Frustrating spins 1 on a ring of 9 with third-neighbour bonds

All 9 sites have spin s = 1. H = Σ J Sᵢ·Sⱼ over 18 bonds:
J = 2 on 1–9, 2–3, 3–4, 5–6, 6–7, 8–9
J = −1 on 1–4, 1–7, 2–5, 2–8, 3–6, 3–9, 4–7, 5–8, 6–9
J = x on 1–2, 4–5, 7–8
As x rises from 0, bound the first point x* at which the ground state's total spin changes.

Bounds are rounded outwards (lower ones down, upper ones up), and the intercepts and slopes of the states' lines are rounded up. Percentages come from the printed bounds.

Write H = A + xB. For x ≤ 0, Lieb–Mattis applies to the sublattices {1,2,4,5,7,8} and {3,6,9}, of spins 6×1 = 6 and 3×1 = 3, so S = 3. Let E be the lowest energy with S = 3, and F that of the other 9 sectors. Certified diagonalization (0.5 s) gives, at x = 0:
S | multiplets | energy ≥ | slope ⟨B⟩ ≤
0 | 232 | −18.207 | −2.095
1 | 603 | −20.321 | −0.786
2 | 750 | −22.507 | 0.848
3 | 672 | −24.738 | 2.750
4 | 468 | −21.623 | 2.828
5 | 258 | −17.888 | 2.880
6 | 111 | −13.533 | 2.917
The 3 sectors left out have energy ≥ −8.539.

Split B into solvable pieces:
  S₁·S₂ ≥ −1×(1 + 1) = −2; likewise S₄·S₅ and S₇·S₈
So B ≥ −3×2 = −6. By Weyl, F ≥ −22.507 − 6x while E's state at x = 0 gives E ≤ −24.737 + 2.75x, so x* ≥ 2.23/8.75 ≥ 0.254.

E and F are concave, so they lie above their chords and below their states' lines ⟨A⟩ + x⟨B⟩. The spin holds while one of E's lines is under F's chords, and has changed once one of F's lines is under E's chords. A coarse scan first finds the spin changed at x = 1.5, so start there.
x = 1.5: E ≥ −20.778 with line −24.481 + 2.47x, and F ≥ −22.149 (S = 0) with line −17.488 − 3.106x.
  −24.737 + 2.75x minus F's chord is −2.23 at 0 and 1.537 at 1.5, so x* ≥ 1.5×2.23/3.767 ≥ 0.88.
  S = 2's line from x = 0, −22.506 + 0.848x, minus E's chord is 2.232 at 0 and −0.456 at 1.5, so x* ≤ 1.5×2.232/2.688 ≤ 1.25.
x = 1: E ≥ −22.05 with line −24.657 + 2.608x, and F ≥ −21.69 (S = 2) with line −22.465 + 0.777x.
  [0, 1] is safe: at worst, at 1, −22.049 < −21.690.
  −24.657 + 2.608x minus F's chord is −0.359 at 1 and 1.404 at 1.5, so x* ≥ 1 + 0.5×0.359/1.763 ≥ 1.10.
  −22.465 + 0.777x minus E's chord is 0.362 at 1 and −0.5215 at 1.5, so x* ≤ 1 + 0.5×0.362/0.8835 ≤ 1.21.
x = 1.25: E ≥ −21.405 with line −24.59 + 2.549x, and F ≥ −21.5 (S = 2) with line −22.431 + 0.746x.
  −24.59 + 2.549x minus F's chord is −0.351 at 1 and 0.09625 at 1.25, so x* ≥ 1 + 0.25×0.351/0.44725 ≥ 1.1961.
  −22.431 + 0.746x minus E's chord is 0.365 at 1 and −0.0935 at 1.25, so x* ≤ 1 + 0.25×0.365/0.4585 ≤ 1.1991.

So 1.1961 ≤ x* ≤ 1.1991. The width is 0.25% of the lower end, and Weyl's bound reached 21% of that end. To first order in x, S = 2 would cross at (−22.507 + 24.738)/(2.75 − 0.848) ≈ 1.17. Classical spins start to cant near 1.00. Further diagonalization finds a ground state with S = 2 at x = 1.21; S = 0 at x = 1.5, 2, 3 and 5; S = 3 at x = 10.